Delsarte–Yudin and Cohn–Woo three-point bounds for 11 particles on the sphere S⁴ with the Riesz repulsion 1/r⁶

N = 11 classical particles lie on the unit sphere in ℝ⁵, and r is the chord between two. The energy E sums 1/r⁶ over all 55 pairs, and E₀ is its minimum.

Bounds are rounded outwards (lower ones down, upper ones up). The percentages that pairs and triples leave or close come from the printed bounds, and shares of the slack are rounded so that they add up.

With t = x·y = 1 − r²/2, a pair has f(t) = 1/(2 − 2t)³. The zonal polynomials of S⁴ are P₁ = t, P₂ = (5t² − 1)/4, P₃ = (7t³ − 3t)/4, P₄ = (21t⁴ − 14t² + 1)/8, … By the addition theorem, each structure factor S_k = 1 + (2/11) Σ_pairs P_k(t) is a sum of squares. For h = Σ c_k P_k,
E = 60.5 c₀ − 5.5 h(1) + Σ_pairs (f − h) + 5.5 Σ_(k≥1) c_k S_k,
so E₀ ≥ 60.5 c₀ − 5.5 h(1) if h ≤ f and c₁, c₂, … ≥ 0.

Where should h touch f? The uniform moments are ⟨t^j⟩ = 0, 1/5, 0, 3/35, … If S₁ to S_m vanished, a particle's 10 partners would have Σ t^j = 11⟨t^j⟩ − 1 = −1, 6/5, −1, −2/35, … up to j = m. Rule m, the Gauss or Radau quadrature for these sums, puts w partners at each root t of a polynomial. As f's derivatives are nonnegative, its Hermite interpolant there is an h ≤ f. Each has c_k ≥ 0, and proves E₀ ≥ 5.5 Σ w f. The last column is the rule's own 1 + Σ w P_(m+1)(t), which no real configuration can make negative. All entries are calculated from the unrounded t and w.
m | polynomial | t (w) | f(t) | lower bound | S_(m+1)
1 | 10t + 1 | −1/10 (10) | 0.09391 | 5.16 | −1.4
2 | (t + 1)(45t − 1) | −1 (1.2), 0.022 (8.8) | 0.01563, 0.1337 | 6.577 | −0.34
3 | 25t² + 20t − 1 | −0.847 (1.65), 0.047 (8.35) | 0.01983, 0.1445 | 6.819 | 2.4
At m = 4, the rule has a root outside (−1, 1). Rule 3 has S₅ = 1.2, S₆ = 0.27, S₇ = 1.0, S₈ = 1.2, S₉ = 1.4, and nothing negative up to k = 16, so by duality those degrees add nothing.

For an explicit h of degree 3, round the nodes to −0.8, −0.8, 0, 0 (doubled where h is tangent). Calculated unrounded and shown to 5 decimals, f's divided differences are
order 0: 0.02143, 0.02143, 0.125, 0.125
order 1: 0.03572, 0.12946, 0.375
order 2: 0.11717, 0.30693
order 3: 0.2372
h = 0.02143 + 0.03572(t + 0.8) + 0.11717(t + 0.8)² + 0.2372(t + 0.8)²t
= 0.125 + 0.375t + 0.49668t² + 0.2372t³
= 0.22434 + 0.47666 P₁ + 0.39735 P₂ + 0.13554 P₃.
Here f − h = (t + 0.8)²t² f⁽⁴⁾(ξ)/24 ≥ 0, h(1) = 1.2339 and E₀ ≥ 6.78.

Could real particles follow rule 3? Call its shells A, B. The polynomials ℓ_a = Σ ℓ_ak P_k that are 1 on shell a and 0 on the others are 0.0528 − 1.118 P₁, 0.9472 + 1.118 P₁. Sums of their products would be uniform averages, so a pair in shell c, at t, would carry 11 Σ ℓ_ak ℓ_bk P_k(t)/n_k − ℓ_a(1)δ_bc − ℓ_b(1)δ_ac triangles with the other sides a and b, where n_k = 1, 5 counts harmonics. The table uses the unrounded t and ℓ.
ab on c | Gram determinant | count
AA on A | −2.37 | −0.169
AB on A | −0.37 | 0.815
BB on A | 0.274 | 7.54
AA on B | −0.37 | 0.16
AB on B | 0.274 | 1.485
BB on B | 0.994 | 5.869
The count is negative for AA on A. The count is positive, although a negative determinant forbids the triangle, for AB on A and AA on B. About one particle, each of its B partners would see others at azimuthal cosines −0.851 (×1.485), 0.045 (×5.869), so (from the unrounded values) their structure factors on S³ would start 0, 0, 0.17, 2.36, 1.34, −0.07, first negative at k = 6.

For three distinct particles x, y, z let u = x·y, v = x·z, p = y·z − uv and q = (1 − u²)(1 − v²). The zonal polynomials of the azimuths about x become Q₀ = 1, Q₁ = p, Q₂ = (4p² − q)/3, Q₃ = 2p³ − pq, Q₄ = (16p⁴ − 12p²q + q²)/5, Q₅ = (16p⁵ − 16p³q + 3pq²)/3, … Averaged over triples, M_k[i, j] = 9⟨u^i v^j Q_k⟩ + ⟨u^(i+j) (1 − u²)^k⟩ is positive semidefinite, by the same addition theorem, and the Gram determinant requires q ≥ p². A semidefinite program adds this up to total degree D, and interval arithmetic verifies its bound.
D | moments | nearest shells t (w) with w > 0.06, uncertified | lower bound | seconds
6 | 22 | −1 (0.6), −0.71 (1.1), 0.01 (6.4), 0.16 (1.9) | 6.966 | 0.1
8 | 40 | −1 (0.2), −0.85 (1.2), −0.24 (1.3), 0.04 (5.6), 0.18 (1.7) | 7.099 | 0.1
10 | 66 | …, −0.84 (0.5), −0.58 (0.6), −0.12 (2.7), 0.1 (5.5), 0.31 (0.2) | 7.141 | 0.8
12 | 101 | …, −0.72 (0.5), −0.36 (0.8), −0.04 (3.9), 0.13 (3.8), 0.24 (0.3) | 7.1555 | 0.7
14 | 146 | …, −0.71 (0.6), −0.39 (0.5), −0.11 (2.3), 0.06 (4.1), 0.19 (1.8) | 7.1608 | 8.9
16 | 203 | …, −0.6 (0.4), −0.23 (1.1), −0.01 (3.9), 0.14 (3.2), 0.23 (0.3) | 7.1636 | 12

The best of 1000 numerical descents has, numerically, 4 kinds of site (6 + 2 + 2 + 1). Its pairs lie at t = −1.000 (×1), −0.971 (×3), −0.797 (×2), −0.394 (×6), −0.132 (×2), −0.079 (×6), −0.047 (×6), 0.011 (×2), 0.050 (×6), 0.108 (×6), 0.116 (×2), 0.121 (×6), 0.201 (×6), 0.272 (×1), where f = 0.01563, 0.01633, 0.02153, 0.04616, 0.08610, 0.09961, 0.1089, 0.1290, 0.1456, 0.1760, 0.1807, 0.1839, 0.2452, 0.3234 (at the unrounded t). Its verified energy gives 7.1636 ≤ E₀ ≤ 7.2552. Pairs alone leave 6.0% of the upper bound. Triples close 33.7% of that at D = 6, 64.2% at D = 8, 73.8% at D = 10, 77.1% at D = 12, 78.4% at D = 14 and 79.0% at D = 16, leaving 1.3%.

At D = 8 the gain over pairs (uncertified) falls to 76% without M₀, 39% without M₁ and 81% without M₂. It stays above 95% without any one of q ≥ p², M₃ and M₄. At D = 16, S₁ to S₅ are 0.00011, 0.0078, 0.11, 2.4, 0.67 in the relaxed optimum and 0.0021, 0.0068, 0.14, 2.4, 0.60 in the trial. On the trial, the certificate's slack comes from M₃ (37%), penalized triangles (29%), M₂ (15%), M₁ (10%), M₀ (9%) and smaller terms (under 1%). No pair's slack can exceed the gap, so interval bounds on it show that a ground state has every r in [0.65, 0.77] or [0.86, 2].